An exciton in a polarizable monolayer in a magnetic field

The Rytova–Keldysh attraction with screening length r₀ = 0.5 is v = ∫₀^∞ e^(−t) dt/√(r² + 0.25t²). In excitonic units the relative motion in the continuum plane has H = −½∇² + V, with V = −v + 0.125r² for equal masses and zero pseudomomentum in a field B = 1. Enclose E, the second level with angular momentum m = 0.

Bounds are rounded outwards (lower ones down, upper ones up), and coefficients so as to lower each tangent and raise the parabola. Gaps and percentages come from the printed numbers.

Near 0, v ≈ 2 ln(0.5615/r) + 4r, and far out v ≈ 1/r − 0.25/r³. Since V ≥ −1/r, the Coulomb level with one node, n = 3/2, gives E ≥ −1²/(2·1.5²) = −2/9. V is convex in 1/r, so it lies above its tangent at r = 1.4, 0.658 − 1.503/r. Hence E ≥ 0.658 − 1.503²/(2·1.5²) ≥ 0.155. V is concave in r², so it lies below the parabola −0.6157 + 0.1622r² that touches at r = 2.3. Its frequency is ω = √0.3244, so E ≤ −0.6157 + 3ω ≤ 1.093.

Some values, each from the unrounded v:
r | r·v | V | tangent | parabola
0.06 | 0.281 | −4.69 | −24.4 | −0.615
0.2 | 0.538 | −2.68 | −6.86 | −0.609
0.5 | 0.755 | −1.48 | −2.35 | −0.575
1 | 0.881 | −0.756 | −0.845 | −0.454
2 | 0.955 | 0.0226 | −0.0935 | 0.0331
3 | 0.977 | 0.799 | 0.157 | 0.844
5 | 0.991 | 2.93 | 0.357 | 3.44
10 | 0.998 | 12.4 | 0.508 | 15.6

Temple's E ≥ ⟨H⟩ − variance/(ρ − ⟨H⟩) needs a floor ρ under all but two levels of m = 0. The tangent at r = 2, with n = 5/2, gives 1.464 − 2.885²/(2·2.5²) ≥ 0.798, which is below E. Counting nodes in a staircase below V gives ρ = 1.89.

Lehmann's and Ritz's bounds from (1 + αr)exp(−αr), with a geometric sequence of α chosen afresh in each row. The moments (uncertified) are Ritz's, and the variance is that of the mixture with the highest Temple bound. Gaps are relative to the last ⟨v⟩.
functions | first α | ratio | ⟨r⟩ | ⟨v⟩ | variance | lower | upper | gap/⟨v⟩ | seconds, given the α
2 | 1.4 | 1.2 | 2.03 | 0.770 | 0.24 | 0.65 | 0.89 | 0.35 | 0.04
3 | 1 | 1.2 | 2.04 | 0.740 | 0.13 | 0.73 | 0.86 | 0.19 | 0.02
4 | 2 | 1.2 | 1.97 | 0.711 | 0.057 | 0.788 | 0.826 | 0.055 | 0.03
6 | 2 | 1.2 | 2.04 | 0.687 | 0.011 | 0.8106 | 0.8181 | 0.011 | 0.04
9 | 1 | 1.2 | 2.03 | 0.686 | 0.0022 | 0.8136 | 0.8147 | 0.0016 | 0.05
13 | 0.9 | 1.2 | 2.03 | 0.686 | 3.5e-4 | 0.81431 | 0.81464 | 4.8e-4 | 0.08
18 | 1 | 1.2 | 2.03 | 0.686 | 3.5e-5 | 0.814600 | 0.814633 | 4.8e-5 | 0.1

So 0.814600 ≤ E ≤ 0.814633. Half of the variance comes from r < 0.90 with two functions, and from r < 0.0025 with 18. Relative to ⟨v⟩, the earlier lower bounds fall short of the best upper one by 151% (Coulomb) and 96.2% (tangent).

Varying r₀:
r₀ | tangent | parabola | lower | upper
0.175 | 0.113 | 1.0804 | 0.67761 | 0.67818
0.35 | 0.135 | 1.0861 | 0.76289 | 0.76322
0.5 | 0.155 | 1.093 | 0.81460 | 0.81464
0.7 | 0.184 | 1.1042 | 0.86723 | 0.86741
1.4 | 0.26 | 1.1419 | 0.98533 | 0.98541